Bounds on the charge gap of a C₁₁H₁₁ non-Kekulé triradical with one hexagon in the Hubbard model

The molecule is C₁₁H₁₁, with the SMILES [CH2]C(=C)c1c([CH2])cccc1[CH2]. Its 11 carbons, numbered in that order, have one π orbital each, and the 11 bonds are 1–2–3, 4–5–6, 7–8–9–10–11, 2–4, 4–10 and 5–7. The Hamiltonian is H = −t Σ hᵢⱼ + U Σ nᵢ↑nᵢ↓, where hᵢⱼ = Σσ (c†ᵢσ cⱼσ + h.c.) hops along a bond. Here t = 1 and U = 2, so energies are in units of t.

E(N) is the lowest energy of this finite lattice model with N π electrons and any spin. We bound Δ = E(12) + E(10) − 2E(11), the model's ionization energy less its electron affinity.

Bounds are rounded outwards (lower ones down, upper ones up). Differences and percentages come from the printed numbers.

The Hückel levels are ±2.327, ±1.608, ±1.414, ±1 and 0 (three times), so 11 free electrons leave an open shell, with three in the three orbitals at 0. The graph is bipartite, so particle–hole symmetry gives E(12) = E(10) + 2.

energy | N = 10 | N = 11 | N = 12 | second difference
free electrons | −12.698 | −12.698 | −12.698 | 0.000
least interaction energy | 0 | 0 | 2 | 2
best determinant found (upper bounds) | −8.706 | −8.166 | −6.706 | 0.920
Lanczos vector (upper bounds) | −9.265 | −8.639 | −7.265 | 0.748

The Lanczos vectors have spins 1, 3/2 and 1. To prove Δ > 0, lower bounds on E(10) and E(12) must add up to more than 2×(−8.639) = −17.278. For each N we minimize ⟨H⟩ over moments for which ⟨A†B⟩ is a positive semidefinite matrix and ⟨A†(Σnᵢ − N)⟩ = 0, averaging over the four permutations of the atoms that preserve H, and verify the dual solution in interval arithmetic. For N = 11 every multiplet has a member with total Sᶻ = ½, so that is fixed too. Rung 0 draws A and B from 1, cᵢσ, nᵢ, nᵢ↑nᵢ↓, cᵢ↑cᵢ↓ and the spins Sᵢ, and each later rung adds a family, all together with adjoints, spin-rotated images and i ↔ j.

rung | added | most moments | seconds | E(10) ≥ | E(11) ≥ | E(12) ≥ | Δ ≥ | Δ ≤
0 | – | 234 | 0.5 | −12.699 | −12.699 | −10.699 | −6.120 | 8.868
1 | nᵢ↓cᵢ↑ on the 11 atoms | 314 | 0.6 | −10.087 | −9.323 | −8.087 | −0.896 | 2.116
2 | Sᶻᵢcⱼ↑ + S⁻ᵢcⱼ↓ on the 11 bonds | 594 | 1.7 | −9.663 | −8.886 | −7.663 | −0.048 | 1.242
3 | Sᶻᵢcₖ↑ + S⁻ᵢcₖ↓ on the 15 pairs i, k two bonds apart | 1243 | 8.3 | −9.499 | −8.796 | −7.499 | 0.280 | 1.062
4 | c†ⱼ↓cᵢ↑cᵢ↓ on the 11 bonds | 1841 | 17 | −9.485 | −8.788 | −7.485 | 0.308 | 1.046
5 | c†c and cc on all 55 pairs (the D, Q and G conditions) | 3555 | 101 | −9.393 | −8.723 | −7.393 | 0.492 | 0.916
6 | nᵢcⱼ↑ on the 11 bonds | 4192 | 134 | −9.381 | −8.714 | −7.381 | 0.516 | 0.898

Rung 3 is the first to prove Δ > 0. By the last, 11 electrons are favoured over both 10 and 12 for every chemical potential between −8.639 + 9.381 = 0.742 and −7.381 + 8.639 = 1.258. Rung 6 shows that the determinants' 0.920 is too high. The last brackets on the three energies are 0.116, 0.075 and 0.116 wide, which makes that on Δ 0.382 wide, or 51% of the trial states' |Δ|.

Rung 4 gives these bounds when it is told less about the sector.

rung 4 with | E(10) ≥ | E(11) ≥ | E(12) ≥ | Δ ≥ | Δ ≤
no condition on Sᶻ | −9.485 | −8.790 | −7.485 | 0.308 | 1.050
only ⟨Σnᵢ⟩ = N | −9.486 | −8.791 | −7.486 | 0.306 | 1.052

These are some of the last rung's uncertified moments, with the symmetry-averaged trial states' in brackets.

moment | N = 10 | N = 11 | N = 12
⟨n₁⟩ | 0.947 (0.987) | 1.000 (1.000) | 1.053 (1.013)
⟨n₂⟩ | 0.950 (0.986) | 1.000 (1.000) | 1.050 (1.014)
⟨n₄⟩ | 0.896 (0.959) | 1.000 (1.000) | 1.103 (1.041)
⟨n₅⟩ | 0.928 (0.937) | 1.000 (1.000) | 1.072 (1.063)
⟨n₆⟩ | 0.861 (0.842) | 1.000 (1.000) | 1.139 (1.158)
⟨n₇⟩ | 0.872 (0.799) | 1.000 (1.000) | 1.128 (1.201)
⟨n₈⟩ | 0.936 (0.926) | 1.000 (1.000) | 1.064 (1.073)
Σ⟨nᵢ↑nᵢ↓⟩ | 1.250 (1.362) | 1.601 (1.666) | 2.250 (2.362)

For other values of U rung 4 gives:

U | E(10) | E(11) | E(12) | Δ ≥ | trial Δ | Δ ≤
1 | [−10.897, −10.799] | [−10.562, −10.486] | [−9.897, −9.799] | 0.178 | 0.374 | 0.526
4 | [−7.589, −7.148] | [−6.227, −5.980] | [−3.589, −3.148] | 0.782 | 1.664 | 2.158
8 | [−5.727, −5.125] | [−3.636, −3.423] | [2.273, 2.875] | 3.392 | 4.596 | 5.022
16 | [−4.395, −3.782] | [−1.884, −1.783] | [11.605, 12.218] | 10.776 | 12.002 | 12.204